Free energy of the spin-½ XY antiferromagnet in a field on the trellis lattice with two types of bond at T = 5

The infinite trellis lattice has sites A and B in each cell (x,y). With a bare letter meaning cell 0, the bonds of type 1 are the translates of A–A(1,0), A–B, A–B(−1,0) and B–B(1,0); those of type 2 are the translates of A–B(0,−1). Each site has Pauli matrices X, Y, Z, and H is the sum of XᵢXⱼ + YᵢYⱼ over bonds of type 1, 2 XᵢXⱼ + 2 YᵢYⱼ over bonds of type 2 and −3 Zᵢ over sites. Bound f = −T ln tr e^(−H/T) per site.

Bounds are rounded outwards (lower ones down, upper ones up). Gaps and their scale Δ come from the printed numbers, and Δ is rounded up.

Cover the lattice with copies of a tile of N sites. The product of their Gibbs states gives Nf ≤ −T ln tr e^(−H_tile/T) + ⟨cut bonds⟩ (Gibbs–Bogoliubov). For a lower bound, put bonds related by H's symmetries in one class, and divide each coupling in the tile by the share of its class that the tiles keep. H is then the mean of that tiling's symmetric images, and as f is concave in H, Nf is at least the scaled tile's free energy.

The tile 1 = B, 2 = A(0,1) has these levels, with Sᶻ = ΣZᵢ/2.
Sᶻ = 0: on ↑↓, ↓↑, [0, 4; 4, 0] gives −4, 4
Sᶻ = ±1: 0
These are without the field, which adds −6 Sᶻ.
The trace is e^(6/5) + e^(4/5) + e^(−4/5) + e^(−6/5) ≈ 6.2962, and the cut bonds average zero, so f ≤ −4.5998. It lacks a class of bond, and so gives no lower bound.

The tile 1 = B, 2 = B(1,0), 3 = A(0,1), 4 = A(1,1), repeated by (2,0) and (0,1), has these levels.
Sᶻ = 0: on ↑↑↓↓, ↑↓↑↓, ↑↓↓↑, ↓↑↑↓, ↓↑↓↑, ↓↓↑↑, [0, 0, 4, 4, 0, 0; 0, 0, 2, 2, 0, 0; 4, 2, 0, 0, 2, 4; 4, 2, 0, 0, 2, 4; 0, 0, 2, 2, 0, 0; 0, 0, 4, 4, 0, 0] gives −4√5, 0 (×4), 4√5
Sᶻ = ±1: on ↑↑↑↓, ↑↑↓↑, ↑↓↑↑, ↓↑↑↑, [0, 2, 4, 0; 2, 0, 0, 4; 4, 0, 0, 2; 0, 4, 2, 0] gives −6, −2, 2, 6
Sᶻ = ±2: 0
These are without the field, which adds −6 Sᶻ.
The trace is 2e^(12/5) + e^(1.79) + e^(8/5) + e^(4/5) + 6 + … ≈ 42.207, so f ≤ −4.6782.

These are the bounds from the tiles found to keep the most squared coupling, with times that leave out that search.
N | bonds kept | f ≥ | f ≤ | time
2 | 1 of 5 | – | −4.5998 | <0.01 s
4 | 4 of 10 | – | −4.6782 | <0.01 s
6 | 7 of 15 | −5.2477 | −4.6888 | 0.02 s
8 | 11 of 20 | −5.1223 | −4.7172 | 0.05 s
10 | 15 of 25 | −5.0642 | −4.7339 | 0.2 s
12 | 19 of 30 | −5.0352 | −4.7451 | 3 s

Now order the sites by y, then x, then letter. Give each a shield, a few earlier sites, and let h be its bonds to earlier sites plus its field. By strong subadditivity, f is at least the mean over sites of ⟨h⟩ − T[S(site and shield) − S(shield)]. Each term alone is at least −T ln λmax(R), where R is e^(−h/T) traced over the site.
A has the earlier neighbours B(−1,0), A(−1,0), B(0,−1), and R has eigenvalues 2.473, 2.489, 2.660, 2.797, 2.817, 3.026, 3.527, 3.583. Its shield then grows by B(1,−1), B(2,−1).
B has the earlier neighbours A, B(−1,0), and R has eigenvalues 2.371, 2.511, 2.579, 2.719. Its shield then grows by B(1,−1), B(2,−1), B(3,−1).
So −(5/2) ln(3.583 × 2.719) gives f ≥ −5.70. The Markov entropy decomposition instead minimizes that mean over density matrices that agree wherever their images under H's symmetries overlap, with shields grown to k sites. Its gap to the best tiling's f ≤ −4.7451 is given relative to Δ = 1.40, the most that the best lower bound lets f lie below −T ln 2.
k | unknown averages | f ≥ | gap/Δ | time
2 | 37 | −4.9502 | 15% | 0.1 s
3 | 58 | −4.9234 | 13% | 0.2 s
4 | 223 | −4.8702 | 8.9% | 0.5 s
5 | 894 | −4.8648 | 8.6% | 4 s

These are some uncertified averages in the density matrices that attain those bounds, with a dash where none of them holds the sites.
average | k = 2 | k = 3 | k = 5
⟨XX⟩ on A, A(1,0) | −0.179 | −0.192 | −0.146
⟨XX⟩ on A, B | −0.120 | −0.095 | −0.099
⟨XX⟩ on A, B(0,−1) | −0.313 | −0.310 | −0.301
⟨Z⟩ on A | 0.427 | 0.431 | 0.438
⟨XX⟩ on B(−1,0), B(0,−1) | 0.181 | 0.039 | 0.033
⟨XX⟩ on A(−1,0), B(0,−1) | 0.292 | 0.337 | 0.093
⟨XX⟩ on B(−1,0), B(1,−1) | – | −0.279 | −0.019

For comparison, the high-temperature series −T ln 2 − (17/2)T⁻¹ + 2T⁻² + (183/4)T⁻³ is no bound. It is set beside the bounds on f here.
T | k = 4 ≥ | tiles ≤ | series
20 | −14.279 | −14.236 | −14.277
10 | −7.728 | −7.650 | −7.716
5 | −4.871 | −4.745 | −4.720
5/2 | −3.850 | −3.668 | −1.885
5/4 | −3.549 | −3.312 | 17.038